Four strictly correlated electrons in a dome-shaped dot with an exponential core

In the continuous plane, four electrons have a density ρ that is the sum of a part ∝ exp(−2r), holding 1, and a part ∝ (1 − r²/16) for r < 4, holding 3. Pairs at distance d repel with w = 1/d. V is the least mean repulsion of any plan, a joint distribution of the 4 positions with density ρ.

Bounds on V and on integrals are rounded outwards (lower ones down, upper ones up), and percentages come from the printed numbers. The tangent's constant term is rounded down.

For a closed-form bound, project each position stereographically to a unit vector X in three dimensions, with r = 1.7 on the equator. Then 1/d = cc′/|X − X′| for c² = 3.4/(2.89 + r²). By its tangent in |X − X′|² near 1.65², 1/|X − X′| is at least 0.6864 + 0.2226 X·X′. The pair sums are squares of Σc and ΣcX less self-terms, and a mean square is at least the squared mean. With ∫ρc ≥ 3.025, ∫ρc² ≤ 2.435 and |∫ρcX| ≥ 0.48, this gives V ≥ ½[0.6864(3.025² − 2.435) + 0.2226(0.48² − 2.435)] ≥ 2.05.

Upper bounds. The mean number N(r) within r is 1, 2, … at r = 1.03, 1.83, 2.63. Cut ρ into 1600 thin annuli of equal weight, deal them into 400 equally likely configurations, optimize each one's angles and rotate it at random. Placing electrons at N(r) = t, 1 + t, 2 + t, … for 0 < t < 1 gives V ≤ 2.12046, the zigzag t, 2 − t, 2 + t, 4 − t gives 2.07352, and annealing the deal gives 2.06969 (3 s).

Lower bounds. Suppose w ≥ g = u(r) + u(r′) + Σ_{l≤L} K_l(r, r′) cos lθ at all radii and mutual angles θ, where each kernel K_l is positive semidefinite. Summed over all pairs and self-pairs, its term is a sum of squared multipole moments, which average at least those of ρ (zero for l > 0). So V ≥ 3∫ρu + ½∬ρρK₀ − ½Σ∫ρK_l(r, r). A semidefinite program finds g in 18 radial splines, and interval arithmetic checks it everywhere, lowering it slightly where needed. Gaps to the best plan are relative to its repulsion:
L | unknowns | V ≥ | gap | time | g at r = r′ = 1.8
0 | 171 | 1.79543 | 13% | 5 s | 0.278
1 | 342 | 2.06180 | 0.38% | 7 s | 0.382 + 0.125 cos θ
2 | 513 | 2.06873 | 0.046% | 7 s | 0.405 + 0.154 cos θ + 0.018 cos 2θ
3 | 684 | 2.06891 | 0.038% | 10 s | 0.405 + 0.154 cos θ + 0.018 cos 2θ
Terms of g under 0.0005 in size are left out.

So 2.06891 ≤ V ≤ 2.06969. What follows is uncertified.

The bound's derivative approximates the Kantorovich potential v = δV/δρ; a trap −v would balance the repulsion. The last three columns are averages over the best plan, for an electron at r and for the count within r:
r | N(r) | ρ | v − v(3.5) | r² × outward force | distance to nearest neighbour | count's variance
0.35 | 0.20 | 0.43 | 0.926 | 0.02 | 2.0 | 0.16
0.71 | 0.60 | 0.27 | 0.840 | 0.15 | 2.0 | 0.24
1 | 0.96 | 0.20 | 0.747 | 0.34 | 2.0 | 0.06
1.4 | 1.46 | 0.14 | 0.604 | 0.71 | 2.0 | 0.25
1.7 | 1.84 | 0.12 | 0.495 | 1.06 | 2.0 | 0.13
2 | 2.22 | 0.10 | 0.389 | 1.36 | 2.2 | 0.22
2.3 | 2.60 | 0.086 | 0.293 | 1.60 | 2.3 | 0.24
2.6 | 2.97 | 0.072 | 0.207 | 1.81 | 2.6 | 0.24
3 | 3.41 | 0.054 | 0.106 | 2.08 | 2.8 | 0.24
3.5 | 3.83 | 0.029 | 0 | 2.40 | 3.2 | 0.14

How closely the rounded series for g follow w at r = r′ = 1.8:
θ | w | L = 1 | L = 2 | L = 3
15° | 2.128 | 0.503 | 0.569 | 0.569
30° | 1.073 | 0.490 | 0.547 | 0.547
45° | 0.726 | 0.470 | 0.514 | 0.514
60° | 0.556 | 0.445 | 0.473 | 0.473
75° | 0.456 | 0.414 | 0.429 | 0.429
90° | 0.393 | 0.382 | 0.387 | 0.387
105° | 0.350 | 0.350 | 0.350 | 0.350
120° | 0.321 | 0.320 | 0.319 | 0.319
150° | 0.288 | 0.274 | 0.281 | 0.281
180° | 0.278 | 0.257 | 0.269 | 0.269

Each program's dual is a relaxed pair distribution. In any plan 4 + 2⟨Σ_{i<j} cos lθ⟩ is a mean square, but these distributions need to keep it nonnegative only for l ≤ L:
l | L = 1 | L = 2 | L = 3 | plan
1 | 0.2 | 0.4 | 0.4 | 0.4
2 | −4 | 0.4 | 0.5 | 0.3
3 | 11 | 4 | 5 | 4
4 | 5 | 6 | 7 | 7
5 | 0.01 | 1.8 | 2.2 | 1.8
6 | 5 | 5 | 3 | 3

Some of the plan's configurations, as radii and angles from the outermost, with their repulsion before rounding:
2.6 at 0°, 2.5 at 132°, 1.8 at 246°, 0.23 at 63°: repulsion 2.07
3.0 at 0°, 2.3 at 144°, 1.6 at 252°, 0.45 at 53°: repulsion 2.06
3.3 at 0°, 2.1 at 155°, 1.4 at 260°, 0.63 at 55°: repulsion 2.08
3.5 at 0°, 1.9 at 164°, 1.3 at 268°, 0.79 at 61°: repulsion 2.08
2.8 at 0°, 2.7 at 179°, 1.0 at 270°, 0.95 at 88°: repulsion 2.06